Temple's bound as a function of the coupling for a Coulomb-plus-linear potential in two dimensions

(a) A particle in two dimensions has H = −∇² + V with V = −2/r + gP and P = r (ħ²/2m = 1). E₀ is its lowest energy. Enclose E₀ by explicit functions of a small g ≥ 0.
(b) A particle in two dimensions has H = −∇² + V with V = −6/r + gP and P = r (ħ²/2m = 1). E₀ is its lowest energy with angular momentum ℓ = 1. The rest is as in (a).
(c) A particle in two dimensions has H = −∇² + V with V = −14/r + gP and P = r (ħ²/2m = 1). E₀ is its lowest energy with angular momentum ℓ = 3. The rest is as in (a).

Bounds are rounded outwards (lower ones down, upper ones up). Percentage gaps come from the rounded numbers as printed.

(a) The ground state has no node, so work among radial states. Here ∇²ψ = ψ″ + ψ′/r, with weight r.

At g = 0, φ = e^(−2r) has energy −4 and the next level is −4/9. As P ≥ 0, the next level stays at or above −4/9. Averaging over the normalized φ², ⟨rⁿ⁺¹⟩/⟨rⁿ⟩ = (n + 2)/4, so ⟨r⟩ = 1/2, ⟨r²⟩ = 3/8, ⟨r³⟩ = 3/8, ⟨r⁴⟩ = 15/32, ⟨r⁵⟩ = 45/64 and ⟨r⁶⟩ = 315/256. Then
  ⟨P⟩ = ⟨r⟩ = 1/2
  ⟨P²⟩ = ⟨r²⟩ = 3/8
so for g < 64/9, Temple's inequality puts E₀ between η = g/2 − 4 and η − (1/8)g²/(32/9 − g/2).

The state ψ = (1 + gh)φ with h = 3/64 − r²/8 has ⟨h⟩ = 0 and cancels the first order, leaving (H − η)ψ = g²Rφ with R = (P − 1/2)h = −r³/8 + r²/16 + 3r/64 − 3/128. Here
  ⟨h²⟩ = ⟨r⁴/64 − 3r²/256 + 9/4096⟩ = 15/2048 − 9/2048 + 9/4096 = 21/4096
  ⟨R⟩ = ⟨−r³/8 + r²/16 + 3r/64 − 3/128⟩ = −3/64 + 3/128 + 3/128 − 3/128 = −3/128
  ⟨hR⟩ = ⟨r⁵/64 − r⁴/128 − 3r³/256 + 3r²/512 + 9r/4096 − 9/8192⟩ = 45/4096 − 15/4096 − 9/2048 + 9/4096 + 9/8192 − 9/8192 = 21/4096
  ⟨R²⟩ = ⟨r⁶/64 − r⁵/64 − r⁴/128 + 3r³/256 − 3r²/4096 − 9r/4096 + 9/16384⟩ = 315/16384 − 45/4096 − 15/4096 + 9/2048 − 9/32768 − 9/8192 + 9/16384 = 267/32768
So the squared norm is N = 1 + 21g²/4096, and the form of H − η is q = 21g³/4096 − 3g²/128. With Δ = 32/9 − g/2, Temple's inequality reads (Δq − g⁴⟨R²⟩)/(ΔN − q) ≤ E₀ − η ≤ q/N while ΔN > q, that is
  (−g²/12 + 23g³/768 − 351g⁴/32768)/(32/9 − g/2 + g²/24 − 63g³/8192) ≤ E₀ − η ≤ (21g³/4096 − 3g²/128)/(1 + 21g²/4096)
Both sides start with the second-order term −3g²/128.

At three couplings, the last bounds on E₀ and their gap as a share of the second-order term are
g | lower | upper | numerical (uncertified) | size of that term | gap
2/3 | −3.67602 | −3.67554 | −3.67585 | 0.0104 | 4.6%
3/2 | −3.2990 | −3.2850 | −3.2911 | 0.0527 | 27%
3 | −2.864 | −2.569 | −2.639 | 0.211 | 140%

(b) Writing ψ = re^(iθ)f(r) makes f a radial function in 4 dimensions, with ∇²f = f″ + 3f′/r and weight r³.

At g = 0, φ = e^(−2r) has energy −4 and the next level is −36/25. As P ≥ 0, the next level stays at or above −36/25. Averaging over the normalized φ², ⟨rⁿ⁺¹⟩/⟨rⁿ⟩ = (n + 4)/4, so ⟨r⟩ = 1, ⟨r²⟩ = 5/4, ⟨r³⟩ = 15/8, ⟨r⁴⟩ = 105/32, ⟨r⁵⟩ = 105/16 and ⟨r⁶⟩ = 945/64. Then
  ⟨P⟩ = ⟨r⟩ = 1
  ⟨P²⟩ = ⟨r²⟩ = 5/4
so for g < 64/25, Temple's inequality puts E₀ between η = g − 4 and η − (1/4)g²/(64/25 − g).

The state f = (1 + gh)φ with h = 5/32 − r²/8 has ⟨h⟩ = 0 and cancels the first order, leaving (H − η)f = g²Rφ with R = (P − 1)h = −r³/8 + r²/8 + 5r/32 − 5/32. Here
  ⟨h²⟩ = ⟨r⁴/64 − 5r²/128 + 25/1024⟩ = 105/2048 − 25/512 + 25/1024 = 55/2048
  ⟨R⟩ = ⟨−r³/8 + r²/8 + 5r/32 − 5/32⟩ = −15/64 + 5/32 + 5/32 − 5/32 = −5/64
  ⟨hR⟩ = ⟨r⁵/64 − r⁴/64 − 5r³/128 + 5r²/128 + 25r/1024 − 25/1024⟩ = 105/1024 − 105/2048 − 75/1024 + 25/512 + 25/1024 − 25/1024 = 55/2048
  ⟨R²⟩ = ⟨r⁶/64 − r⁵/32 − 3r⁴/128 + 5r³/64 − 15r²/1024 − 25r/512 + 25/1024⟩ = 945/4096 − 105/512 − 315/4096 + 75/512 − 75/4096 − 25/512 + 25/1024 = 215/4096
So the squared norm is N = 1 + 55g²/2048, and the form of H − η is q = 55g³/2048 − 5g²/64. With Δ = 64/25 − g, Temple's inequality reads (Δq − g⁴⟨R²⟩)/(ΔN − q) ≤ E₀ − η ≤ q/N while ΔN > q, that is
  (−g²/5 + 47g³/320 − 325g⁴/4096)/(64/25 − g + 47g²/320 − 55g³/1024) ≤ E₀ − η ≤ (55g³/2048 − 5g²/64)/(1 + 55g²/2048)
Both sides start with the second-order term −5g²/64.

At three couplings, the last bounds on E₀ and their gap as a share of the second-order term are
g | lower | upper | numerical (uncertified) | size of that term | gap
1/4 | −3.754536 | −3.754455 | −3.754513 | 0.00488 | 1.7%
2/3 | −3.3648 | −3.3597 | −3.3621 | 0.0347 | 15%
3/2 | −2.795 | −2.580 | −2.623 | 0.176 | 122%

(c) Writing ψ = r³e^(3iθ)f(r) makes f a radial function in 8 dimensions, with ∇²f = f″ + 7f′/r and weight r⁷.

At g = 0, φ = e^(−2r) has energy −4 and the next level is −196/81. As P ≥ 0, the next level stays at or above −196/81. Averaging over the normalized φ², ⟨rⁿ⁺¹⟩/⟨rⁿ⟩ = (n + 8)/4, so ⟨r⟩ = 2, ⟨r²⟩ = 9/2, ⟨r³⟩ = 45/4, ⟨r⁴⟩ = 495/16, ⟨r⁵⟩ = 1485/16 and ⟨r⁶⟩ = 19305/64. Then
  ⟨P⟩ = ⟨r⟩ = 2
  ⟨P²⟩ = ⟨r²⟩ = 9/2
so for g < 64/81, Temple's inequality puts E₀ between η = 2g − 4 and η − (1/2)g²/(128/81 − 2g).

The state f = (1 + gh)φ with h = 9/16 − r²/8 has ⟨h⟩ = 0 and cancels the first order, leaving (H − η)f = g²Rφ with R = (P − 2)h = −r³/8 + r²/4 + 9r/16 − 9/8. Here
  ⟨h²⟩ = ⟨r⁴/64 − 9r²/64 + 81/256⟩ = 495/1024 − 81/128 + 81/256 = 171/1024
  ⟨R⟩ = ⟨−r³/8 + r²/4 + 9r/16 − 9/8⟩ = −45/32 + 9/8 + 9/8 − 9/8 = −9/32
  ⟨hR⟩ = ⟨r⁵/64 − r⁴/32 − 9r³/64 + 9r²/32 + 81r/256 − 81/128⟩ = 1485/1024 − 495/512 − 405/256 + 81/64 + 81/128 − 81/128 = 171/1024
  ⟨R²⟩ = ⟨r⁶/64 − r⁵/16 − 5r⁴/64 + 9r³/16 − 63r²/256 − 81r/64 + 81/64⟩ = 19305/4096 − 1485/256 − 2475/1024 + 405/64 − 567/512 − 81/32 + 81/64 = 1845/4096
So the squared norm is N = 1 + 171g²/1024, and the form of H − η is q = 171g³/1024 − 9g²/32. With Δ = 128/81 − 2g, Temple's inequality reads (Δq − g⁴⟨R²⟩)/(ΔN − q) ≤ E₀ − η ≤ q/N while ΔN > q, that is
  (−4g²/9 + 119g³/144 − 3213g⁴/4096)/(128/81 − 2g + 157g²/288 − 513g³/1024) ≤ E₀ − η ≤ (171g³/1024 − 9g²/32)/(1 + 171g²/1024)
Both sides start with the second-order term −9g²/32.

At three couplings, the last bounds on E₀ and their gap as a share of the second-order term are
g | lower | upper | numerical (uncertified) | size of that term | gap
1/13 | −3.8477498 | −3.8477404 | −3.8477470 | 0.00166 | 0.57%
1/5 | −3.61037 | −3.60984 | −3.61012 | 0.0113 | 4.7%
1/3 | −3.3632 | −3.3579 | −3.3598 | 0.0313 | 17%